An electron in a disc with a harmonic potential: Temple and Lehmann bounds

In effective atomic units, H = −½∇² + 0.125r² acts in the 2D continuum region r < 2, with ψ = 0 at r = 2. States go as e^(imφ). Enclose E, the second level with m = −2. Levels are counted within that sector.

Bounds, including intermediate ones, are rounded outwards (lower ones down, upper ones up). Gaps and percentages come from the printed numbers.

If E < ρ ≤ E₃, the third level, then (H − E)(H − ρ) ≥ 0. That gives Temple's E ≥ ⟨H⟩ − variance/(ρ − ⟨H⟩) whenever ⟨H⟩ < ρ. Since 0.125r² ≥ 0, and the third level without it is at least 16.87, E₃ ≥ 16.87. Rounding down, take ρ = 16.8.

Put r = 2x and write the radial function as r² f(x). On 0 < x < 1,
  Hf = [−x f″ − 5f′ + 4x³ f]/(8x).
The measure is x⁵ dx, and f needs f(1) = 0. The first four basis functions are
  f₁ = 1 − x²,  Hf₁ = 3/2 + ½x² − ½x⁴
  f₂ = x² − x⁴,  Hf₂ = −3/2 + 4x² + ½x⁴ − ½x⁶
  f₃ = x⁴ − x⁶,  Hf₃ = −4x² + (15/2)x⁴ + ½x⁶ − ½x⁸
  f₄ = x⁶ − x⁸,  Hf₄ = −(15/2)x⁴ + 12x⁶ + ½x⁸ − ½x¹⁰
i, j | ⟨fᵢ, fⱼ⟩ | ⟨fᵢ, Hfⱼ⟩ | ⟨Hfᵢ, Hfⱼ⟩
1, 1 | 1/60 | 1/15 | 139/336
1, 2 | 1/120 | 67/1680 | 2707/6720
2, 2 | 1/210 | 103/3360 | 5021/10080
1, 3 | 1/210 | 89/3360 | 3989/10080
2, 3 | 1/336 | 17/720 | 5483/10080
3, 3 | 1/504 | 101/5040 | 70351/110880
1, 4 | 1/336 | 19/1008 | 563/1440
2, 4 | 1/504 | 187/10080 | 63113/110880
3, 4 | 1/720 | 1871/110880 | 153679/221760
4, 4 | 1/990 | 79/5280 | 62533/80080

The 2×2 secular equation 28ε² − 462ε + 1279 = 0 has roots 3.5189 and 12.982 (rounded up), so E ≤ 12.982. Lehmann's vector, which maximizes the Temple bound, is near
  f = 2f₁ − f₂ = 2 − 3x² + x⁴,
  Hf = 9/2 − 3x² − (3/2)x⁴ + ½x⁶,
with ⟨H⟩ = 463/128 ≈ 3.6172 and variance 1.132. Subtracting 1.132/13.18 ≈ 0.0859 gives E ≥ 3.5313.
The 3×3 secular equation 96ε³ − 4272ε² + 42232ε − 99601 = 0 has roots 3.5004, 9.3716 and 31.629 (rounded up), so E ≤ 9.3716. Lehmann's vector is near
  f = 3f₁ − 10f₂ + 6f₃ = 3 − 13x² + 16x⁴ − 6x⁶,
  Hf = 39/2 − (125/2)x² + (77/2)x⁴ + 8x⁶ − 3x⁸,
with ⟨H⟩ = 48/5 ≈ 9.6000 and variance 6.870. Subtracting 6.870/7.2 ≈ 0.9542 gives E ≥ 8.645.
The 4×4 secular equation 132ε⁴ − 12804ε³ + 308034ε² − 2411013ε + 5194294 = 0 has roots 3.5001, 9.0542, 18.964 and 65.483 (rounded up), so E ≤ 9.0542. Lehmann's vector is near
  f = 17f₁ − 69f₂ + 74f₃ − 25f₄ = 17 − 86x² + 143x⁴ − 99x⁶ + 25x⁸,
  Hf = 129 − (1127/2)x² + (1399/2)x⁴ − (457/2)x⁶ − (99/2)x⁸ + (25/2)x¹⁰,
with ⟨H⟩ = 50347/5521 ≈ 9.1192 and variance 0.6880. Subtracting 0.6880/7.681 ≈ 0.0896 gives E ≥ 9.0296.

More polynomials close the gap, which is given relative to Δ = E₃ − E ≈ 8.01:
functions | Ritz upper | Temple with Ritz's vector | Lehmann lower | gap/Δ | seconds
2 | 13.0 | −33.4 | 3.5 | 1.2 | 0.003
3 | 9.38 | 6.15 | 8.73 | 0.081 | 0.004
4 | 9.055 | 8.738 | 9.029 | 0.0032 | 0.004
5 | 9.03764 | 9.02470 | 9.03681 | 1.0e-4 | 0.006
7 | 9.03724853 | 9.03724606 | 9.03724812 | 5.1e-8 | 0.01

The lower bound that each floor gives, with four functions (the last is min Hψ/ψ for a polynomial with two nodes):
floor | ρ | Lehmann
potential's minimum | 16.87 | 9.0307
local energy | 17.05 | 9.0327
At ρ = 16.8, raising the lower bound from 9.029 to 9.03724812 closes 32% of the 4-function gap.

Local-energy bounds on the same level as the outer wall moves:
outer wall's r | lower | upper
1.4 | 18.1625 | 18.1626
1.8 | 11.0801 | 11.0802
2 | 9.0372 | 9.0373
2.6 | 5.5469 | 5.5470